How a Zeeman field on C3 polarizes the rest of oxamide

Oxamide, C₂H₄N₂O₂, is the planar all-trans zigzag NH₂–C(O)–C(O)–NH₂, numbered 1 to 4 in that order, with O5 on C2 and O6 on C3. Its chain bonds lie in the yz plane at ±30° to +y, with the even atoms towards +z, and all its angles are 120°. Its bonds, and their symmetric copies, are N1–C2 = 1.35, C2–C3 = 1.52, C2–O5 = 1.23 and N–H = 1.01 Å. Ĥ is the Coulomb Hamiltonian of 8 π electrons (38 more are frozen) in 6 orbitals: π₁² π₂² π₃² π₄² of Hartree–Fock (RHF) in cc-pVDZ, and the 2 virtual π combinations closest to the STO-3G space. Its rounded integrals define a finite-basis problem, not the continuum one. Energies are in Eh, with totals counted from E(RHF) = −336.749 Eh. The Fock levels are π₁ −0.614 (23% each on C2 and C3), π₂ −0.546 (18% each on O5 and O6), π₃ −0.424 (28% each on N1 and N4), π₄ −0.412 (31% each on N1 and N4), π₅ 0.181 (27% each on C2 and C3) and π₆ 0.363 (35% each on C2 and C3). Percentages are uncertified weights of orbitals on atoms and, below, of vectors in excitations i → a of the RHF determinant (only the largest are listed).

ψ is the lowest of 57 ¹Ag states (in C₂h), with energy E₀. Let O_b be the π spin S_z on atom b, in Löwdin-orthogonalized projections of the valence STO-3G functions. Adding −εO_a to Ĥ, where a is C3, changes ⟨O_b⟩ by εR_b to first order. Bound R_b, first when b is N4. Bounds are rounded outwards. Widths are taken from the printed bounds; other table entries, intermediate steps and diagnostics use unrounded values.

As an exception, the self-response's ratio to the uncoupled one comes from the printed numbers. Its range is rounded outwards.

R_b = 2⟨f|K⁻¹|g⟩, where K = Ĥ − E₀, and f and g are O_aψ and O_bψ, both triplets. An untimed diagonalization, then verified, supplies ψ and the gap in K ⪰ Δ for each symmetry in which f has a part:
symmetry | states | lowest state | Δ | f consists of | ‖f‖ | ‖g‖ | ⟨f, g⟩
³Ag | 51 | 73% π₄ → π₅ | 0.249 | 51% π₁ → π₅ and 43% π₂ → π₆ | 0.2633 | 0.169 | −0.0174
³Bu | 54 | 68% π₃ → π₅ | 0.248 | 61% π₁ → π₆ and 33% π₂ → π₅ | 0.2724 | 0.1693 | −0.0177

For any x and y, with residuals r = f − Kx and s = g − Ky, J = ⟨f, y⟩ + ⟨x, s⟩ is off by ⟨r|K⁻¹|s⟩. As ‖2K⁻¹ − 1/Δ‖ ≤ 1/Δ, R_b lies in 2J + (⟨r, s⟩ ± ‖r‖‖s‖)/Δ, summed over symmetries (Barnsley–Robinson). With x = y = 0 this is (−0.01742 ± 0.2633×0.1690)/0.249 + (−0.01771 ± 0.2724×0.1693)/0.248 ≈ [−0.51, 0.23]. Taking x = f/ω, with f's mean excitation energy ω = 0.385 and 0.424, and y likewise, gives −0.1070 + (0.0003642 ± 0.05849×0.04800)/0.249 + (−0.0003756 ± 0.1013×0.04391)/0.248 ≈ [−0.137, −0.077]. Later rows make J stationary in larger spaces: the span of O_cψ over all atoms c, or excitations of the determinant. Widths are relative to the uncertified R_b = −0.0920.
x and y | dimension | ms | 2J | centre shift | ± | R_b | relative width | R_a
x = y = 0 | 0 | 2 | 0 | −0.141 | 0.365 | [−0.51, 0.23] | 804% | [0.00, 1.16]
x ∝ f, y ∝ g | 2 | 2 | −0.107 | −0.0001 | 0.0292 | [−0.137, −0.077] | 65% | [0.71, 0.83]
span of all O_cψ | 5 | 3 | −0.0936 | 0.0016 | 0.0084 | [−0.101, −0.083] | 20% | [0.771, 0.787]
singles | 8 | 2 | −0.088 | −0.013 | 0.113 | [−0.22, 0.02] | 261% | [0.70, 1.06]
up to doubles | 42 | 2 | −0.091 | −0.009 | 0.103 | [−0.21, 0.01] | 239% | [0.71, 1.05]
up to triples | 90 | 3 | −0.091893 | −0.000305 | 0.000372 | [−0.09258, −0.09182] | 0.83% | [0.7767, 0.7792]

2J is no bound off the diagonal: it is too high in the row 'singles' and too low in 'x ∝ f, y ∝ g'. The 5 vectors made from the correlated ψ give an interval 12 times narrower than the 42 excitations of the determinant.

For all atoms, beside the uncertified sum over uncoupled RHF orbitals:
b | bonds from C3 | ⟨f, g⟩ | uncoupled | x ∝ f, y ∝ g | span of all O_cψ | up to triples | first of all the trial spaces to fix the sign
C3 | 0 | 0.1435 | 0.275 | [0.71, 0.83] | [0.771, 0.787] | [0.7767, 0.7792] | x ∝ f, y ∝ g
C2 | 1 | −0.0049 | −0.002 | [−0.08, 0.04] | [−0.024, −0.009] | [−0.0184, −0.0159] | span of all O_cψ
N4 | 1 | −0.0351 | −0.081 | [−0.137, −0.077] | [−0.101, −0.083] | [−0.09258, −0.09182] | x ∝ f, y ∝ g
O6 | 1 | −0.1049 | −0.193 | [−0.740, −0.648] | [−0.713, −0.687] | [−0.6994, −0.6974] | x ∝ f, y ∝ g
N1 | 2 | 0.0003 | 0.001 | [−0.020, 0.039] | [−0.002, 0.016] | [0.00672, 0.00747] | up to triples
O5 | 2 | 0.0011 | 0.0003 | [−0.019, 0.073] | [0.009, 0.036] | [0.0217, 0.0237] | span of all O_cψ

The signs provably alternate with the number of bonds. By the best bounds on R_a, the self-response is 2.82 to 2.84 times the uncoupled one.